Kambe's coupling scheme for a Heisenberg magnet on a graph of six sites and ten bonds

Site i has spin sᵢ and spin vector Sᵢ (ħ = 1). Find the lowest eigenvalue E₀, and the fields h at which the magnetization jumps when −hΣᵢ Sᵢᶻ is added, for
  (a) H = −S₁·S₂ + 3S₁·S₅ + 3S₁·S₆ + 3S₂·S₅ + 3S₂·S₆ + 3S₃·S₅ + 3S₃·S₆ + 3S₄·S₅ + 3S₄·S₆ + 5S₅·S₆, with all spins 1/2
  (b) H = S₁·S₂ + 2S₁·S₅ + 2S₁·S₆ + 2S₂·S₅ + 2S₂·S₆ + 2S₃·S₅ + 2S₃·S₆ + 2S₄·S₅ + 2S₄·S₆ + S₅·S₆, with all spins 1/2
  (c) H = S₁·S₂ + 3S₁·S₅ + 3S₁·S₆ + 3S₂·S₅ + 3S₂·S₆ + 3S₃·S₅ + 3S₃·S₆ + 3S₄·S₅ + 3S₄·S₆ + S₅·S₆, with all spins 1/2

(a) Let A = S₁ + S₂, B = S₃ + S₄, C = A + B, D = S₅ + S₆, S = C + D. Then
  H = −S₁·S₂ + 5S₅·S₆ + 3C·D = −(1/2)A² − (3/2)C² + D² + (3/2)S² − 3.
These squares commute, a group of spin p has the square p(p + 1), and only the triangle rule ties their spins. For each spin of each group, keep the least sum of the terms within it, with the spins of its two parts that reach it:
  For A, spin 0 gives 0; 1 gives −1
  For B, spin 0 gives 0; 1 gives 0
  For C, spin 0 from (1, 1) gives −1; 1 from (1, 0) gives −1 − 3 = −4; 2 from (1, 1) gives −1 − 9 = −10
  For D, spin 0 gives 0; 1 gives 2
  For S, spin 0 from (1, 1) gives −4 + 2 = −2; 1 from (2, 1) gives −10 + 2 + 3 = −5; 2 from (2, 0) gives −10 + 9 = −1; 3 from (2, 1) gives −10 + 2 + 18 = 10

So E₀ = −5 − 3 = −8, at total spin 1. Minimizing each square separately would give −13, 63% too low. The slopes of the lower convex hull of the last line are the fields: the magnetization jumps to 2 at h = 4 and to 3 at h = 11.

(b) With the same groups,
  H = S₁·S₂ + S₅·S₆ + 2C·D = (1/2)A² − C² − (1/2)D² + S² − 3/2.
The least partial sums are
  For A, spin 0 gives 0; 1 gives 1
  For B, spin 0 gives 0; 1 gives 0
  For C, spin 0 from (0, 0) gives 0; 1 from (0, 1) gives −2; 2 from (1, 1) gives 1 − 6 = −5
  For D, spin 0 gives 0; 1 gives −1
  For S, spin 0 from (1, 1) gives −2 − 1 = −3; 1 from (2, 1) gives −5 − 1 + 2 = −4; 2 from (2, 1) gives −5 − 1 + 6 = 0; 3 from (2, 1) gives −5 − 1 + 12 = 6

So E₀ = −4 − 3/2 = −11/2, at total spin 1. Minimizing each square separately would give −17/2, 55% too low. The magnetization jumps to 2 at h = 4 and to 3 at h = 6.

(c) With the same groups,
  H = S₁·S₂ + S₅·S₆ + 3C·D = (1/2)A² − (3/2)C² − D² + (3/2)S² − 3/2.
The least partial sums are
  For A, spin 0 gives 0; 1 gives 1
  For B, spin 0 gives 0; 1 gives 0
  For C, spin 0 from (0, 0) gives 0; 1 from (0, 1) gives −3; 2 from (1, 1) gives 1 − 9 = −8
  For D, spin 0 gives 0; 1 gives −2
  For S, spin 0 from (1, 1) gives −3 − 2 = −5; 1 from (2, 1) gives −8 − 2 + 3 = −7; 2 from (2, 1) gives −8 − 2 + 9 = −1; 3 from (2, 1) gives −8 − 2 + 18 = 8

So E₀ = −7 − 3/2 = −17/2, at total spin 1. Minimizing each square separately would give −25/2, 47% too low. The magnetization jumps to 2 at h = 6 and to 3 at h = 9.